How the window between the bounds grows with the basis: CP⁻ at 1.80 Å (singlet)

CP⁻, with its nuclei 1.80 Å apart along z. We keep 10 electrons in the localized RHF orbitals of each of several basis sets, and freeze 12 core electrons.

In each case H is the Hamiltonian in those orbitals, defined by its integrals rounded to doubles, and E₀ is its lowest singlet energy, in that finite basis and not the continuum. Energies are in millihartree, measured from that case's Hartree–Fock energy as printed. Hartree–Fock means the solution that our iterations reach, which need not be the lowest. Bounds are proved, rounding errors included, and other numbers are only computed. The bounds are rounded outwards, and the windows between them come from the printed numbers, as do percentages. A solve can stop short of its optimum, usually by under 0.1 millihartree, so two solves of the same program can differ slightly.

A lower bound L comes from a semidefinite program that writes H − L as a sum of squares, plus terms that vanish at this electron number and spin. The P, Q and G conditions supply the squares O†O in which O is a sum of terms a_p a_q (P), of terms a†_p a†_q (Q), or of terms a†_p a_q and a constant (G). The T2′ condition supplies (C + u)†(C + u) + (C + v)(C + v)†, whose three-body parts cancel. Here C is a sum of cubic terms a†_p a_q a_r, and u and v are sums of single annihilators. We use the doublet part of T2′, in which C has spin ½ and is a sum of terms E_pq a_r, where E_pq = a†_p↑ a_q↑ + a†_p↓ a_q↓. The dual program minimizes the energy over one- and two-electron density matrices that give the vanishing terms a zero mean and no allowed square a negative one. No real state need have these relaxed density matrices. A square's mean is a quadratic form in its coefficients, so each condition says that this form's matrix has no negative eigenvalue. To write it, we normal-order the terms with respect to Hartree–Fock, and count distinct products of spin-orbital operators as orthonormal.

In the tables of lower bounds, each row adds its own conditions to P, Q and G. Some rows restrict the index triples pqr of C, but not u and v. Occupied means filled in Hartree–Fock, and outer orbitals are the empty ones beyond the valence shells. Before the bound comes the lowest eigenvalue of the added matrix at the relaxed density matrices of P, Q and G, in thousandths. A negative eigenvalue is a violation, and any above −0.05 is shown as 0.

Upper bounds come from selected-CI trial states of up to about 2 million determinants. For each state we try two or more choices of orbitals and starting point, suggested by a rough solve with T2′ in full, and keep the most promising. The number in brackets after each upper bound is the state's second-order perturbation correction, which estimates how far the bound is from the truth, unless the search has missed a lower state. Where a second-order correction has too many terms to sum, we estimate it from a random sample of them. After the rough solve, each solve starts near the trial state's density matrices or from an earlier solution, so a relaxed value that hardly affects the lower bound can stay too close to the trial state's. To gauge the correlation, we look at some of the strongest pair excitations, which move both electrons of a filled orbital i to an empty one a. Each couples to Hartree–Fock by K = (ia|ia) and lies Δ above it, so mixing in that one alone changes the energy by Δ/2 − √(Δ²/4 + K²).

STO-3G has 8 orbitals. They are 5 filled and 3 empty valence, and the Hartree–Fock energy is −373.90544 hartree.
Pair excitations: πy(C–P) → πy*(C–P) has K = 152 and Δ = 455, which give −46.1; σ(C–P) → σ*(C–P) has K = 131 and Δ = 1581, which give −10.8.
The trial state has 0.396 electrons in the empty orbitals, and gives E₀ ≤ −188.69 (0.00).
conditions | T2′ triples | lowest eigenvalue | E₀ ≥ | window | electrons in empty orbitals
P, Q and G alone | 0 | – | −206.50 | 17.81 | 0.461
T2′ with a repeated index | 176 | −8.9 | −202.99 | 14.30 | 0.446
T2′ with p empty and q and r occupied, or the reverse | 120 | −5.1 | −204.56 | 15.87 | 0.456
T2′ with p occupied | 320 | −14.3 | −196.82 | 8.13 | 0.446
T2′ in full | 512 | −24.1 | −191.51 | 2.82 | 0.413

6-31+G has 24 orbitals. They are 5 filled, 3 empty valence and 16 outer, and the Hartree–Fock energy is −378.44963 hartree.
Pair excitations: πy(C–P) → πy*(C–P) has K = 106 and Δ = 480, which give −22.4; σ(C–P) → σ*(C–P) has K = 123 and Δ = 1443, which give −10.4.
The trial state has 0.416 electrons in the empty orbitals, and gives E₀ ≤ −198.51 (−0.06).
conditions | T2′ triples | lowest eigenvalue | E₀ ≥ | window | electrons in empty orbitals
P, Q and G alone | 0 | – | −252.13 | 53.62 | 0.581
T2′ with a repeated index | 1680 | −29.9 | −244.88 | 46.37 | 0.575
T2′ with p empty and q and r occupied, or the reverse | 2280 | −26.5 | −239.99 | 41.48 | 0.609
T2′ with p occupied | 2880 | −43.0 | −227.92 | 29.41 | 0.575
T2′ with no outer index | 512 | −31.8 | −240.97 | 42.46 | 0.563
T2′ in full | 13824 | −51.4 | −201.39 | 2.88 | 0.445

6-31G** has 26 orbitals. They are 5 filled, 3 empty valence and 18 outer, and the Hartree–Fock energy is −378.45860 hartree.
Pair excitations: πy(C–P) → πy*(C–P) has K = 104 and Δ = 488, which give −21.2; σ(C–P) → σ*(C–P) has K = 119 and Δ = 1459, which give −9.6.
The trial state has 0.448 electrons in the empty orbitals, and gives E₀ ≤ −276.89 (−0.58).
conditions | T2′ triples | lowest eigenvalue | E₀ ≥ | window | electrons in empty orbitals
P, Q and G alone | 0 | – | −349.85 | 72.96 | 0.631
T2′ with a repeated index | 1976 | −19.0 | −344.53 | 67.64 | 0.625
T2′ with p empty and q and r occupied, or the reverse | 2730 | −19.6 | −335.25 | 58.36 | 0.677
T2′ with p occupied | 3380 | −33.1 | −329.04 | 52.15 | 0.644
T2′ with no outer index | 512 | −27.0 | −345.08 | 68.19 | 0.616
T2′ in full | 17576 | −41.2 | −281.50 | 4.61 | 0.482

6-311G has 28 orbitals. They are 5 filled, 3 empty valence and 20 outer, and the Hartree–Fock energy is −378.46792 hartree.
Pair excitations: πy(C–P) → πy*(C–P) has K = 105 and Δ = 490, which give −21.6; σ(C–P) → σ*(C–P) has K = 124 and Δ = 1446, which give −10.6.
The trial state has 0.373 electrons in the empty orbitals, and gives E₀ ≤ −197.94 (−0.06).
conditions | T2′ triples | lowest eigenvalue | E₀ ≥ | window | electrons in empty orbitals
P, Q and G alone | 0 | – | −247.85 | 49.91 | 0.511
T2′ with a repeated index | 2296 | −26.4 | −241.03 | 43.09 | 0.506
T2′ with p empty and q and r occupied, or the reverse | 3220 | −19.8 | −237.49 | 39.55 | 0.540
T2′ with p occupied | 3920 | −34.7 | −226.00 | 28.06 | 0.508
T2′ with no outer index | 512 | −29.0 | −237.88 | 39.94 | 0.493
T2′ in full | 21952 | −42.7 | −200.50 | 2.56 | 0.396

aug-cc-pVDZ has 44 orbitals. They are 5 filled, 3 empty valence and 36 outer, and the Hartree–Fock energy is −378.50686 hartree.
Pair excitations: πy(C–P) → πy*(C–P) has K = 100 and Δ = 485, which give −19.8; σ(C–P) → σ*(C–P) has K = 119 and Δ = 1453, which give −9.7.
The trial state has 0.516 electrons in the empty orbitals, and gives E₀ ≤ −307.73 (−2.7).
conditions | T2′ triples | lowest eigenvalue | E₀ ≥ | window | electrons in empty orbitals
P, Q and G alone | 0 | – | −387.71 | 79.98 | 0.730
T2′ with a repeated index | 5720 | −20.6 | −384.38 | 76.65 | 0.726
T2′ with p empty and q and r occupied, or the reverse | 8580 | −25.0 | −373.55 | 65.82 | 0.783
T2′ with p occupied | 9680 | −41.4 | −366.02 | 58.29 | 0.748
T2′ with no outer index | 512 | −23.6 | −384.25 | 76.52 | 0.725
T2′ in full | 85184 | −49.2 | −315.05 | 7.32 | 0.566

cc-pVTZ has 58 orbitals. They are 5 filled, 3 empty valence and 50 outer, and the Hartree–Fock energy is −378.50932 hartree.
Pair excitations: πy(C–P) → πy*(C–P) has K = 102 and Δ = 483, which give −20.7; σ(C–P) → σ*(C–P) has K = 119 and Δ = 1455, which give −9.7.
The trial state has 0.505 electrons in the empty orbitals, and gives E₀ ≤ −345.57 (−6.2).
conditions | T2′ triples | lowest eigenvalue | E₀ ≥ | window | electrons in empty orbitals
P, Q and G alone | 0 | – | −424.27 | 78.70 | 0.719
T2′ with a repeated index | 9976 | −20.1 | −421.52 | 75.95 | 0.713
T2′ with p empty and q and r occupied, or the reverse | 15370 | −22.0 | −414.27 | 68.70 | 0.759
T2′ with p occupied | 16820 | −37.6 | −405.48 | 59.91 | 0.735
T2′ with no outer index | 512 | −25.7 | −420.75 | 75.18 | 0.711
T2′ in full | 195112 | −46.2 | −355.57 | 10.00 | 0.561

def2-TZVP has 62 orbitals. They are 5 filled, 3 empty valence and 54 outer, and the Hartree–Fock energy is −378.50862 hartree.
Pair excitations: πy(C–P) → πy*(C–P) has K = 102 and Δ = 481, which give −20.7; σ(C–P) → σ*(C–P) has K = 119 and Δ = 1454, which give −9.7.
The trial state has 0.513 electrons in the empty orbitals, and gives E₀ ≤ −344.10 (−6.0).
conditions | T2′ triples | lowest eigenvalue | E₀ ≥ | window | electrons in empty orbitals
P, Q and G alone | 0 | – | −423.10 | 79.00 | 0.730
T2′ with a repeated index | 11408 | −19.9 | −420.46 | 76.36 | 0.725
T2′ with p empty and q and r occupied, or the reverse | 17670 | −22.4 | −413.06 | 68.96 | 0.771
T2′ with p occupied | 19220 | −38.1 | −404.33 | 60.23 | 0.746
T2′ with no outer index | 512 | −25.0 | −419.76 | 75.66 | 0.724
T2′ in full | 238328 | −46.6 | −354.34 | 10.24 | 0.571

Last, some of the windows as shares of the correlation energy, which we estimate as the trial energy plus its second-order correction. The Hartree–Fock solution that we measure it from is the one that our iterations reach, and need not be the lowest.
basis | electrons | orbitals | correlation energy | P, Q and G alone | T2′ with p empty and q and r occupied, or the reverse | T2′ in full
STO-3G | 10 | 8 | −188.69 | 9.4% | 8.4% | 1.5%
6-31+G | 10 | 24 | −198.57 | 27% | 21% | 1.5%
6-31G** | 10 | 26 | −277.47 | 26% | 21% | 1.7%
6-311G | 10 | 28 | −198.00 | 25% | 20% | 1.3%
aug-cc-pVDZ | 10 | 44 | −310.43 | 26% | 21% | 2.4%
cc-pVTZ | 10 | 58 | −351.77 | 22% | 20% | 2.8%
def2-TZVP | 10 | 62 | −350.10 | 23% | 20% | 2.9%
By that estimate, most of the narrowest window is due to the lower bound for STO-3G, 6-31+G, 6-31G**, 6-311G and aug-cc-pVDZ, and to the trial state for cc-pVTZ and def2-TZVP.